Free energy of a spin-3/2 Heisenberg cluster on a wheel of 4 spokes

Quantum spins a, b, c, d, e of size 3/2 have H = ΣJ S·S′ = a·b + a·c + a·d + a·e + 2 (b·c + b·e + c·d + d·e). With ħ and Boltzmann's constant 1, bound F = −T ln Z at T = 4.

Bounds are rounded outwards (lower ones down, upper ones up), and the gaps between them come from the printed numbers.

There are 4⁵ = 1024 states. With X = S(S + 1) = 15/4, the means mₙ of Hⁿ over them are m₁ = 0, m₂ = ΣJ²XX′/3 = (4×(15/4)² + 4×4×(15/4)²)/3 = 375/4 and, with four triangles, abc, abe, acd and ade, m₃ = (2/3)ΣΠ(JX) − ΣJ³XX′/6 = (2/3)(4×3375/32) − (2025/4)/6 = 1575/8. Exact integer traces give the next ones as 904905/32, 2648175/16, 1647966975/128, 16369591245/128.

Adding angular momenta, a·(b + c + d + e) ≥ −21/2, 2 c·(b + d) ≥ −12 and 2 e·(b + d) ≥ −12, so H ≥ −69/2. Parallel spins give the ceiling 27.

Z/1024 is the mean over the spectrum of φ(x) = exp(−(1/4)x), whose derivatives alternate in sign. A Gauss, Radau or Lobatto rule replaces the spectrum by a few weighted nodes with the same first K moments. It fixes none, one or both of those two ends as nodes, and the others are the roots of an orthogonal polynomial. By Hermite's remainder it overestimates Z if it has a node at −69/2, and otherwise underestimates it.
K = 2: Radau gives (125/1712) φ(−69/2) + 0.9270 φ(125/46) ≈ 406.6 + 0.5, so F ≥ −51.763.
   Radau gives (972/1097) φ(−125/36) + (125/1097) φ(27) ≈ 2.111 + 0.0001, so F ≤ −30.714.
K = 3: Lobatto gives 0.031495 φ(−69/2) + 0.8927 φ(−1.074) + 0.07576 φ(27) ≈ 175.40 + 1.17 + 9×10⁻⁵, so F ≥ −48.421.
   Gauss, from the roots of 20x² − 42x − 1875, gives 0.5539 φ(−8.689) + 0.4461 φ(10.79) ≈ 4.862 + 0.030, so F ≤ −34.076.
K = 4: Radau, from the roots of 311720x² − 2526582x − 24136875, gives 0.01172 φ(−69/2) + 0.6800 φ(−5.635) + 0.3083 φ(13.74) ≈ 65.27 + 2.78 + 0.01, so F ≥ −44.608.
   Radau, from the roots of 154280x² + 1141032x − 9376875, gives 0.334300 φ(−12.3265) + 0.6277 φ(4.931) + 0.03799 φ(27) ≈ 7.286 + 0.183 + 4×10⁻⁵, so F ≤ −35.768.
K = 5: Lobatto, from the roots of x² + 2.3382x − 66.212, gives 0.0051031 φ(−69/2) + 0.4531 φ(−9.390) + 0.5112 φ(7.052) + 0.03060 φ(27) ≈ 28.420 + 4.739 + 0.088 + 4×10⁻⁵, so F ≥ −41.742.
   Gauss, from the roots of x³ − 4.595855x² − 291.9837x + 233.9864, gives 0.1949518 φ(−15.37914) + 0.6767 φ(0.7932) + 0.1283 φ(19.18) ≈ 9.1137 + 0.5550 + 0.0011, so F ≤ −36.801.
K = 6: Radau, from the roots of x³ − 11.199x² − 238.47x + 745.25, gives 0.0023722 φ(−69/2) + 0.28805 φ(−12.545) + 0.6166 φ(2.842) + 0.09296 φ(20.90) ≈ 13.211 + 6.630 + 0.303 + 0.0005, so F ≥ −39.738.
   Radau, from the roots of x³ + 9.0382x² − 191.15x − 594.67, gives 0.11364 φ(−17.872) + 0.59593 φ(−2.8483) + 0.2685 φ(11.68) + 0.02191 φ(27) ≈ 9.907 + 1.215 + 0.014 + 3×10⁻⁵, so F ≤ −37.366.

Twenty traces took 0.4 s. Gaps are relative to −T ln 1024 − F, which is 10.0 at the last row's midpoint, and some odd K are skipped.
K | F ≥ | F ≤ | gap
6 | −39.738 | −37.366 | 24%
7 | −38.422 | −37.570 | 8.5%
8 | −38.005 | −37.686 | 3.2%
9 | −37.789 | −37.712 | 0.77%
10 | −37.751 | −37.726 | 0.25%
12 | −37.7303 | −37.7290 | 0.013%
14 | −37.729204 | −37.729166 | 0.00038%
15 | −37.7291727 | −37.7291689 | 3.8×10⁻⁵%
For the lower bound at K = 6, the bond-by-bond floor −45 gives −42.789, and the floor −24.51 from a certified diagonalization gives −38.182.

The susceptibility has χT = tr M²e^(−H/T)/Z, with M = ΣSᶻ. The same rules bound that trace, on the spectrum weighted by M², and it is divided by the opposite bound on Z. The mean of M² over all states is ΣX/3 = 25/4, that of M²H is (2/9)ΣJXX′ = 75/2, and higher powers of H give 13625/16, 416415/32, 41935825/128, 430671855/64. With K = 12:
T | F ≥ | F ≤ | χT ≥ | χT ≤
16 | −113.724 | −113.723 | 4.365 | 4.366
8 | −60.915 | −60.914 | 3.167 | 3.168
4 | −37.731 | −37.729 | 1.930 | 1.932
2 | −29.49 | −29.20 | 1.04 | 1.59
1 | −30.48 | −26.07 | 0.009 | no useful bound